Two-electron density-matrix bounds for silylborane (H₃SiBH₂), (8e, 9o)

The model geometry is Cs, with these bond lengths in Å: B–Si 2.02; B–H1, B–H2 1.20; Si–H3 1.50; Si–H4, Si–H5 1.49. Angles: H3–Si–B 106°, H4–Si–B 114°, H1–B–Si 121°. Dihedrals: H3–Si–B–H1 −89°, H4–Si–B–H1 29°, H5–Si–B–H1 153°. H is the Coulomb Hamiltonian of 8 electrons in the 9 natural orbitals of a ¹A′ CASSCF/def2-SVP solution, with 8 inner orbitals (6 a′, 2 a″) kept full. This finite model is defined by its integrals in double precision, and its lower bounds say nothing about the continuum.

Orbitals (Cs labels; main atomic weights; outer means beyond the valence shells):
1 (a′): σ(B–Si, Si–H); Si 3s 50%, H4/H5 1s 27%
2 (a″): σ(Si–H4, Si–H5); H4/H5 1s 59%, Si 3p 40%
3 (a′): σ(Si–H3); Si 3p 41%, H3 1s 34%
4 (a′): σ(B–Si); Si 3p 42%, B 2p 30%
5 (a′): σ*(Si–H3); Si 3p 36%, B 2p 20%, H3 1s 17%
6 (a′): σ*(Si–H); Si 3s 42%, H4/H5 1s 24%, H3 1s 21%
7 (a″): σ*(Si–H4, Si–H5); Si 3p 54%, H4/H5 1s 40%
8 (a′): σ*(B–Si); Si 3p 49%, B 2p 21%
9 (a′): partly outer

The determinant Φ with occupations |222200000⟩ lies at −316.3689 hartree. E is H's lowest singlet eigenvalue, in millihartree (mEh) from there, and −E will be called the correlation energy. How closely does each positivity condition bound E, and what does it forbid?

Energy bounds are rounded outwards (lower ones down, upper ones up). The gaps and percentages that follow come from the printed numbers, and are rounded down where marked ≥.

⟨H⟩ is linear in the one- and two-electron density matrices (the moments), so its minimum under conditions that every state obeys is a lower bound, here certified in interval arithmetic. The minimizing moments are called the optimum. With annihilators a, occupations n = a†a and their total N, ⟨B†B⟩ ≥ 0 for any linear combination B of monomials aa (D), a†a† (Q) or a†a (G). For aaa (T1) or a†aa (T2), the three-electron terms cancel in ⟨B†B + BB†⟩ ≥ 0. The moments are spin-invariant, and obey the sum rules ⟨X(N − 8)⟩ = ⟨XS_z⟩ = 0 for X = 1 or a†a. So the 8 electrons form 10 singlet and 18 triplet pairs, and the 10 holes 15 and 30. The 990 distinct moments fill blocks of these sizes.
operators | A′ | A″
D, Q, spin 0 | 31 | 14
D, Q, spin 1 | 22 | 14
G, spin 0 | 53 | 28
G, spin 1 | 53 | 28
T1, spin 1/2 | 140 | 100
T1, spin 3/2 | 42 | 42
T2, spin 1/2 | 427 | 302
T2, spin 3/2 | 182 | 142

H couples Φ by V = 89 mEh to a function with occupations |222000020⟩ that lies Δ = 1218 above it, so those two alone reach about Δ/2 − √(V² + Δ²/4) = −6.5. Full CI (2,744 ¹A′ functions) gives a state Ψ with the leading weights |222200000⟩ 0.952, |222000020⟩ 0.0048, |222020000⟩ 0.0034, |202200200⟩ 0.0030, |112201100⟩ 0.0029, |220202000⟩ 0.0022 and occupations 1.985, 1.977, 1.974, 1.966, 0.028, 0.026, 0.018, 0.016, 0.010. Ψ proves E ≤ −63.2134 and is numerically exact, so a lower bound's gap to that is its own slack. Among cheaper upper bounds, CISD (133 functions) gives −60.8, CISDT (563 functions) gives −61.30 and CISDTQ (1,429 functions) gives −63.183.

In the ladder, Pauli caps each spin orbital at one electron. An eigenvalue is the least value of a condition's mean square over B with coefficients of norm 1, and the last column has those below −10⁻⁵ of the next two conditions, at each optimum.
conditions | E ≥ | gap | gap over −E | seconds | eigenvalues
D | −2302 | 2238.7866 | 3542% | 0.4 | Q −2.7, G −10
D+Pauli | −1720 | 1656.7866 | 2621% | 0.3 | Q −1.0, G −3.4
DQ | −173.7 | 110.4866 | 175% | 0.4 | G −0.28, T1 −0.10
DG | −81.84 | 18.6266 | 29% | 0.6 | Q −0.025, T1 −0.027
DQG | −78.39 | 15.1766 | 24% | 0.6 | T1 −0.0085, T2 −0.014
DQG+T1 | −67.42 | 4.2066 | 6.7% | 1.3 | T2 −0.0036
DQG+T2 | −63.3893 | 0.1759 | 0.28% | 12 | –
DQG+T1+T2 | −63.3893 | 0.1759 | 0.28% | 13 | –

D alone lets orbital 1 [σ(B–Si, Si–H)] hold 3.77 electrons, and Pauli closes 26% of the D gap.

The D+Pauli optimum violates Q, for example on orbitals 1 [σ(B–Si, Si–H)], 2 [σ(Si–H4, Si–H5)] and 3 [σ(Si–H3)]. Take B₁ = a†₂↑a†₂↓ and B₂ = a†₁↑a†₃↓.
rounded mean of | Ψ | D+Pauli
B₁†B₁ = (1−n₂↑)(1−n₂↓) = 1 − n₂↑ − n₂↓ + n₂↑n₂↓ | 0.007 | 0.066
B₂†B₂ = (1−n₁↑)(1−n₃↓) = 1 − n₁↑ − n₃↓ + n₁↑n₃↓ | 0.002 | −0.194
B₁†B₂ = a₂↓a₂↑a†₁↑a†₃↓ = a†₁↑a†₃↓a₂↓a₂↑ | −0.002 | 0.569
The last column's −0.194 for B₂ is already impossible, and the cross term makes it worse. For B = B₁ − B₂, ⟨B†B⟩ = 0.066 − 0.194 − 2×0.569 = −1.266, against 0.013 in Ψ. In all, Q closes 93% of the D+Pauli gap. Imposing this 2×2 block alone gives E ≥ −1711, or 0.6% of the gain from Q. All of Q on these 3 orbitals gives E ≥ −1345, or 24% of that gain.

The DQ optimum violates G, for example on orbitals 3 [σ(Si–H3)] and 4 [σ(B–Si)]. For B = a†₃↑a₄↑, B†B = (1−n₃↑)n₄↑ = n₄↑ − n₃↑n₄↑ has the mean 0.012 in Ψ, but −0.022 in that optimum. In all, G closes 86% of the DQ gap. Imposing this inequality alone gives E ≥ −172.6, or 1.2% of the gain from G. All of G on these 2 orbitals gives E ≥ −170.1, or 3.8% of that gain.

The DG optimum violates Q, for example on orbitals 2 [σ(Si–H4, Si–H5)], 4 [σ(B–Si)] and 8 [σ*(B–Si)]. Take B₁ = a†₈↑a†₈↓, B₂ = a†₄↑a†₄↓ and B₃ = a†₂↑a†₂↓.
rounded mean of | Ψ | DG
B₁†B₁ = (1−n₈↑)(1−n₈↓) = 1 − n₈↑ − n₈↓ + n₈↑n₈↓ | 0.9897 | 0.9858
B₂†B₂ = (1−n₄↑)(1−n₄↓) = 1 − n₄↑ − n₄↓ + n₄↑n₄↓ | 0.0129 | 0.0126
B₃†B₃ = (1−n₂↑)(1−n₂↓) = 1 − n₂↑ − n₂↓ + n₂↑n₂↓ | 0.0070 | 0.0074
B₁†B₂ = a₈↓a₈↑a†₄↑a†₄↓ = a†₄↑a†₄↓a₈↓a₈↑ | −0.0697 | −0.0804
B₁†B₃ = a₈↓a₈↑a†₂↑a†₂↓ = a†₂↑a†₂↓a₈↓a₈↑ | −0.0052 | −0.0236
B₂†B₃ = a₄↓a₄↑a†₂↑a†₂↓ = a†₂↑a†₂↓a₄↓a₄↑ | 0.0014 | −0.0081
For B = B₁ + 7B₂ + 7B₃, the last column gives ⟨B†B⟩ = 0.9858 + 49×0.0126 + 49×0.0074 − 14×0.0804 − 14×0.0236 − 98×0.0081 = −0.2840, against 1.0534 in Ψ. In all, Q closes 19% of the DG gap. Imposing this 3×3 block alone gains next to nothing. All of Q on these 3 orbitals gains next to nothing.

The DQG optimum violates T1, for example on orbitals 2 [σ(Si–H4, Si–H5)], 3 [σ(Si–H3)], 4 [σ(B–Si)], 5 [σ*(Si–H3)] and 7 [σ*(Si–H4, Si–H5)]. Take B₁ = a₅↑a₄↑a₃↑ and B₂ = a₇↑a₄↑a₂↑ (braces are anticommutators).
rounded mean of | Ψ | DQG
{B₁†, B₁} = n₃↑n₄↑n₅↑ + (1−n₃↑)(1−n₄↑)(1−n₅↑) = 1 − n₃↑ − n₄↑ − n₅↑ + n₃↑n₄↑ + n₃↑n₅↑ + n₄↑n₅↑ | 0.0038 | 0.0036
{B₂†, B₂} = n₂↑n₄↑n₇↑ + (1−n₂↑)(1−n₄↑)(1−n₇↑) | 0.0031 | −0.0002
{B₁†, B₂} = [n₄↑ + (1−n₄↑)]a†₃↑a†₅↑a₇↑a₂↑ = a†₃↑a†₅↑a₇↑a₂↑ | −0.0018 | −0.0018
The last column's −0.0002 for B₂ is already impossible, and the cross term makes it worse. For B = B₁ + 2B₂, ⟨B†B + BB†⟩ = 0.0036 − 4×0.0002 − 4×0.0018 = −0.0044, against 0.0090 in Ψ. In all, T1 closes 72% of the DQG gap. Imposing this 2×2 block alone gains next to nothing. All of T1 on these 5 orbitals gives E ≥ −78.37, or 0.2% of the gain from T1.

The DQG optimum violates T2, for example on orbitals 1 [σ(B–Si, Si–H)], 4 [σ(B–Si)] and 7 [σ*(Si–H4, Si–H5)]. Take B₁ = a†₄↓a₇↓a₄↑ and B₂ = a†₄↓a₇↓a₁↑.
rounded mean of | Ψ | DQG
{B₁†, B₁} = n₄↑(1−n₄↓)n₇↓ + (1−n₄↑)n₄↓(1−n₇↓) = n₄↓ − n₄↑n₄↓ + n₄↑n₇↓ − n₄↓n₇↓ | 0.0042 | 0.0039
{B₂†, B₂} = n₁↑(1−n₄↓)n₇↓ + (1−n₁↑)n₄↓(1−n₇↓) | 0.0049 | 0.0007
{B₁†, B₂} = [(1−n₄↓)n₇↓ − n₄↓(1−n₇↓)]a†₄↑a₁↑ = −(n₄↓ − n₇↓)a†₄↑a₁↑ | 0.0019 | 0.0032
In the last column the cross term's size exceeds the Cauchy–Schwarz limit √(0.0039×0.0007) = 0.0017. For B = B₁ − B₂, ⟨B†B + BB†⟩ = 0.0039 + 0.0007 − 2×0.0032 = −0.0018, against 0.0053 in Ψ. In all, T2 closes 99% of the DQG gap. Imposing this 2×2 block alone gives E ≥ −78.37, or 0.1% of the gain from T2. All of T2 on these 3 orbitals gives E ≥ −78.26, or 0.9% of that gain.

T2 closes 96% of the DQG+T1 gap. Its eigenvalue −0.0036 at that optimum belongs to B = 0.21 a†₆↑a₇↑a₂↑ + 0.19 a†₆↓a₇↓a₂↑ − 0.19 a†₁↓a₃↓a₃↑ + 0.19 a†₅↓a₆↓a₃↑ − 0.19 a†₁↓a₂↓a₂↑ + …

The optima's moments, here and above, are uncertified. In this selection, n with no arrow counts both spins, and S is an orbital's spin.
rounded mean of | Ψ | DQG+T1+T2 | DQG+T1 | DQG | DQ
n₁ | 1.985 | 1.985 | 1.984 | 1.974 | 1.938
n₂ | 1.977 | 1.976 | 1.974 | 1.973 | 1.922
n₃ | 1.974 | 1.974 | 1.972 | 1.970 | 1.921
n₄ | 1.966 | 1.966 | 1.963 | 1.961 | 1.915
n₅ | 0.028 | 0.028 | 0.031 | 0.034 | 0.080
n₆ | 0.026 | 0.027 | 0.028 | 0.029 | 0.075
n₇ | 0.018 | 0.018 | 0.019 | 0.023 | 0.044
n₈ | 0.016 | 0.016 | 0.017 | 0.022 | 0.058
n₉ | 0.010 | 0.010 | 0.011 | 0.014 | 0.048
a†₈↑a†₈↓a₄↓a₄↑ | −0.070 | −0.070 | −0.072 | −0.078 | −0.177
a†₅↑a†₅↓a₄↓a₄↑ | −0.059 | −0.059 | −0.055 | −0.054 | −0.083
a†₇↑a†₇↓a₂↓a₂↑ | −0.055 | −0.055 | −0.055 | −0.060 | −0.138
S₅·S₆ | −0.004 | −0.004 | −0.003 | −0.003 | −0.014

So −63.3893 ≤ E ≤ −63.2134. CISD provably holds at least 60.8/78.39 ≥ 77.5% of the correlation energy by DQG, and 60.8/63.3893 ≥ 95.9% by DQG+T1+T2.